Moment hierarchy for the spin-1/2 XXZ model in a field on the bilayer Cairo pentagonal lattice, J = (1, 1, 1, 1), Δ = 0.5, h = 1.2

Spins 1/2 with Pauli matrices X, Y, Z sit on the infinite bilayer Cairo pentagonal lattice. Its 2D cell has twelve sites (A1 to A4, B1 to B8), and B7(0,−1) is B7 shifted by (0,−1) cells. Each cell's 26 bonds form four symmetry classes:
class 1, J₁ = 1: A1–B1, A1–B2, A1–B3, A1–B7(0,−1), A2–B4, A2–B5(0,1), A2–B6, A2–B8(1,0), A3–B1(1,0), A3–B2, A3–B3(1,1), A3–B7, A4–B4, A4–B5(−1,0), A4–B6(0,−1), A4–B8 (in a layer, making separate nets)
class 2, J₂ = 1: B1–B7, B2–B3(1,0), B4–B5, B6–B8 (in a layer, making dimers)
class 3, J₃ = 1: A1–A4, A2–A3 (rungs, making dimers)
class 4, J₄ = 1: B1–B8, B2–B4, B3–B5(−1,0), B6–B7 (rungs, making dimers)
H = Σ J (XᵢXⱼ + YᵢYⱼ + Δ ZᵢZⱼ) − h Σ Zᵢ counts each bond once, with Δ = 0.5 and h = 1.2. Bound the ground-state energy per site, e.

Bounds and proved ranges are rounded outwards (lower ends down, upper ends up), and the levels in the term-by-term sum down. Gaps and percentages come from the printed numbers.

Let t₁, t₂, t₃, t₄ be the means of ⟨XX + YY⟩ over each class, z₁, z₂, z₃, z₄ those of ⟨ZZ⟩ over each class and m(A), m(B) those of ⟨Z⟩ over each letter's sites. Then e = (4/3)t₁ + (1/3)t₂ + (1/6)t₃ + (1/3)t₄ + (2/3)z₁ + (1/6)z₂ + (1/12)z₃ + (1/6)z₄ − 0.4 m(A) − 0.8 m(B). Averaged over spin rotations about z, a bond has ⟨XX⟩ = ⟨YY⟩ = t/2. Let each bond take the field 0.24 |J| from an A site and 0.3 |J| from a B site. One bond splits into blocks with ZZ = −1 and 1, with levels −0.5 ± √4.0036, −0.04, 1.04 in class 1; −2.5, 1.5, −0.1, 1.1 in classes 2 and 4; −2.5, 1.5, 0.02, 0.98 in class 3. Term by term, e ≥ −(4/3) × 2.5009 − (5/6) × 2.5 > −5.4179.

Any state bounds e from above. These repeat a unit along the given cell vectors, perhaps with commuting or disjoint gates on top, so that interval arithmetic can evaluate them on the infinite lattice.
optimized unit | repeated by | e ≤
24 unentangled spins | (1,1) (1,−1) | −1.9033
24 spins with 52 commuting gates exp(−iθSᶻSᶻ), one a bond, in local axes | (1,1) (1,−1) | −2.1913
one 16-site and one 8-site cluster | (1,1) (1,−1) | −2.1580
one 16-site and one 8-site cluster joined by three 4-site and four 3-site gates | (1,1) (1,−1) | −2.2350

The matrix ⟨P†Q⟩ over any list of operators is positive semidefinite in every state. A ground state averaged over symmetries keeps its energy, so entries can be equated under translations and 16 point operations, and many vanish or coincide by spin symmetries and time reversal. Optimizing over the remaining entries, or moments, is a semidefinite program, whose dual certificate is verified in interval arithmetic. Lists are centred on A1 and B1, with 1 included, and reach is the sum of an operator's sites' distances from the centre, in bonds. For example, with A1, B1, A4, B2 as sites 0 to 3, the matrix's real part includes
P \ Q | X₀ | X₁ | X₂ | iZ₀Y₂ | iZ₀Y₃
X₀ | 1 | (1/2)t₁ | (1/2)t₃ | (1/2)t₃ | (1/2)t₁
X₁ | (1/2)t₁ | 1 | ⟨X₁X₂⟩ | 0 | 0
X₂ | (1/2)t₃ | ⟨X₁X₂⟩ | 1 | −z₃ | 0
iZ₀Y₂ | (1/2)t₃ | 0 | −z₃ | 1 | ⟨X₁X₂⟩
iZ₀Y₃ | (1/2)t₁ | 0 | 0 | ⟨X₁X₂⟩ | 1

rung | operators added (how many at each centre) | moments | e ≥ | relative gap to −2.2350 | seconds
1 | X, Y, Z to reach 1 (18+15); H's own bond strings to reach 1 (15+12) | 41 | −3.0542 | 37% | <0.1
2 | X, Y, Z to reach 2 (54+48) | 133 | −2.9254 | 31% | 0.1
3 | other Pauli strings on bonds to reach 1 (30+24) | 187 | −2.5838 | 16% | 0.2
4 | products of spins two steps apart to reach 2 (198+153) | 996 | −2.5426 | 14% | 1
5 | X, Y, Z to reach 3 (114+108); other Pauli strings on bonds to reach 3 (126+108); three-spin products to reach 2 (270+162) | 4277 | −2.4474 | 9.5% | 28
Three-spin products live on connected triples.

Starting from rung 4's −2.5426, each group of operators is either dropped or extended by one shell, and the extensions' gains were used to choose rung 5:
operators | e ≥ if dropped | next reach (how many) | moments | e ≥ if extended
X, Y, Z | −2.5746 | 3 (114+108) | 1673 | −2.5030
H's own bond strings | −2.5460 | 3 (63+54) | 1759 | −2.5343
other Pauli strings on bonds | −2.5492 | 3 (126+108) | 1874 | −2.5032
products of spins two steps apart | −2.5838 | 3 (270+207) | 1554 | −2.5347
three-spin products | absent | 2 (270+162) | 1059 | −2.5116
Dropping products of spins two steps apart costs most, 0.0412 or 13% of that rung's gap. Of the extensions that were run, that of X, Y, Z gains most, 0.0396 or 13% of that rung's gap. Adding other Pauli strings on bonds gained 0.3416 at first, but only 0.0066 of that is lost by dropping them now.

Rung 5 raises the −5.4179 found by hand to −2.4474, with a separate certificate that isn't printed. So −2.4474 ≤ e ≤ −2.2350, which is 0.3317 to 0.5441 below the unentangled state's −1.9033. Diagonalizing 12 sites with periods (1,0) (0,1) gives an uncertified −2.1472, which the upper bound rules out for the infinite lattice. Minimizing and maximizing a mean under rung 4 and e ≤ −2.2350 bounds it too.
symmetry-averaged mean | rung 5, uncertified | best trial state | proved range
t₁ | −0.828 | −0.685 | −1.113 to −0.465
t₂ | −0.983 | −1.078 | −1.723 to 0.600
t₃ | −1.072 | −1.149 | not run
t₄ | −1.150 | −1.137 | not run
z₁ | −0.236 | −0.146 | not run
z₂ | −0.277 | −0.234 | not run
z₃ | −0.282 | −0.274 | not run
z₄ | −0.318 | −0.262 | not run
m(A) | 0.112 | 0.135 | not run
m(B) | 0.161 | 0.170 | −0.251 to 0.590
XX on A1–B4 (2 steps) | 0.311 | not run | −0.026 to 0.487
XX on A1–B7 (2 steps) | 0.199 | not run | −0.397 to 0.436
XX on A1–B5 (3 steps) | −0.197 | not run | −0.588 to 0.534
XX on A1–A2 (3 steps) | −0.090 | not run | not run
XX on A1–B4(0,−1) (4 steps) | −0.045 | not run | not run

At other values of h, rung 4 and a state with commuting gates, its repeating unit and angles chosen afresh for each row, give these bounds, beside some of the rung's uncertified means:
h | e ≥ | e ≤ | relative gap | m(A) | m(B) | XX on A1–B4
0.45 | −2.4688 | −2.1066 | 17% | 0.04 | 0.06 | 0.33
0.7 | −2.4856 | −2.1262 | 17% | 0.07 | 0.09 | 0.33
0.95 | −2.5103 | −2.1544 | 17% | 0.09 | 0.13 | 0.33
1.45 | −2.5823 | −2.2372 | 15% | 0.14 | 0.19 | 0.32
1.7 | −2.6294 | −2.2921 | 15% | 0.16 | 0.23 | 0.32
2.2 | −2.7456 | −2.4300 | 13% | 0.20 | 0.30 | 0.31